The magnetization curve of a spin-(½, 1, ½) Heisenberg strip with three sites and three squares per cell

Each cell n ∈ ℤ has spins aₙ, bₙ and cₙ of lengths ½, 1 and ½ (ħ = 1), and

H = H₀ − h Sᶻ_total, with H₀ = Σₙ [aₙ·bₙ + 0.5 (aₙ·cₙ + cₙ·aₙ₊₁) + aₙ·bₙ₊₁ + bₙ·aₙ₊₁].

Bound M, the ground state's Sᶻ per cell, for h ≥ 0.

Bounds on energies, M and h are rounded outwards (lower ones down, upper ones up). Widths come from the printed bounds.

Let e(h) be the ground-state energy per cell. At h = 2.8, the translates of

K = 0.5 a₁·b₁ + 0.5 a₂·b₂ + 0.5 a₁·c₁ + 0.5 c₁·a₂ + a₁·b₂ + b₁·a₂ − 1.4 aᶻ₁ − 1.4 aᶻ₂ − 1.4 bᶻ₁ − 1.4 bᶻ₂ − 2.8 cᶻ₁

add up to H. The lowest sectors of K begin at −3.809 for total Sᶻ = ½ (18 states), −5.314 for 3/2 (12), −4.899 for 5/2 (5) and −3.85 for 7/2 (1). So e(2.8) ≥ −5.314.

Below, L ≤ e comes in the same way from clusters of up to ten spins, with optimized weights. These are separate certificates, which are not printed, and L(2.8) = −4.996 improves on the bound from K. A matrix-product state with ⟨H₀⟩ ≤ ε and magnetization m (both rounded safely) gives e ≤ U = ε − hm, rounded up. Reversing all spins shows that M ≥ 0 for h > 0. A ground state at h is a trial state at h′, so (h′ − h)M ≤ U(h) − L(h′), and the best h′ on each side gives the last column. A cluster certificate proves M = 2 for h > 4.887.

h | ε | m | U | L | proved M
0 | −2.1662 | 1 | −2.1662 | −2.213 | within ±1.01
0.4 | −2.1662 | 1 | −2.5662 | −2.597 | 0.88 to 1.02
0.8 | −2.1662 | 1 | −2.9662 | −2.993 | 0.941 to 1.015
1.2 | −2.1662 | 1 | −3.3662 | −3.391 | 0.961 to 1.019
1.6 | −2.1662 | 1 | −3.7662 | −3.79 | 0.974 to 1.025
2 | −2.1662 | 1 | −4.1662 | −4.189 | 0.980 to 1.038
2.4 | −2.1662 | 1 | −4.5662 | −4.59 | 0.984 to 1.075
2.8 | −2.1662 | 1 | −4.9662 | −4.996 | 0.98 to 1.25
3.2 | −1.5459 | 1.2076 | −5.4102 | −5.465 | 1.03 to 1.40
3.6 | −0.9987 | 1.3686 | −5.9256 | −5.969 | 1.16 to 1.57
4 | −0.3964 | 1.5271 | −6.5048 | −6.552 | 1.33 to 1.70
4.4 | 0.2672 | 1.6851 | −7.1472 | −7.182 | 1.48 to 1.82
4.8 | 1.1708 | 1.8807 | −7.8565 | −7.874 | 1.68 to 1.99
5.2 | 1.75 | 2 | −8.65 | −8.65 | 2

The trial energy −2.1662 − h exceeds L(0) by at most 0.0468 and L(2.8) by at most 0.0298, so 1 − 0.0468/h ≤ M ≤ 1 + 0.0298/(2.8 − h) in between. For 0.7 ≤ h ≤ 2.1, this keeps M within 0.93 to 1.05, where 1 is 1/2 of saturation. The trial state at h = 0 has, averaged over n, ⟨aᶻₙ⟩ = −0.384, ⟨bᶻₙ⟩ = 0.895, ⟨cᶻₙ⟩ = 0.489, ⟨aₙ·bₙ⟩ = −0.649, ⟨aₙ·cₙ⟩ = −0.264, ⟨cₙ·aₙ₊₁⟩ = −0.264, ⟨aₙ·bₙ₊₁⟩ = −0.627 and ⟨bₙ·aₙ₊₁⟩ = −0.627.

At h = 1.6, the rows 0.4 and 2.8 give (−2.597 + 3.7662)/1.2 ≤ M ≤ (−3.7662 + 4.996)/1.2. That interval depends on the cluster (a run of sites in the order a₁, b₁, c₁, a₂, …) as follows.

best of up to three clusters of each length, by the sum of both L | L(0.4) | L(2.8) | M(1.6) | width, as a part of saturation | time
a₁…b₂ | −2.937 | −5.314 | 0.69 to 1.29 | 30% | 0.04 s
a₁…c₂ | −2.916 | −5.31 | 0.70 to 1.29 | 30% | 0.1 s
b₁…b₃ | −2.632 | −5.189 | 0.94 to 1.19 | 13% | 0.2 s
a₁…b₃ | −2.609 | −5.016 | 0.964 to 1.042 | 3.9% | 0.5 s
a₁…c₃ | −2.609 | −5.016 | 0.964 to 1.042 | 3.9% | 1 s
first table (up to 10 spins) | −2.597 | −4.996 | 0.974 to 1.025 | 2.6% | 2 s

The rounded table can't prove an exactly flat plateau, but it limits how wide one can be. A state of magnetization M has ⟨H₀⟩ ≥ L + hM for every row of the first table. To be a ground state it must lie at or below every trial energy, which is possible only between the fields listed here for chosen values of M.

M | ⟨H₀⟩ ≥ | lowest h | highest h
0 | −2.213 | 0 | (−2.1662 + 2.213)/1 ≤ 0.05
1 | −2.189 | 0 | (−1.5459 + 2.189)/(1.2076 − 1) ≤ 3.10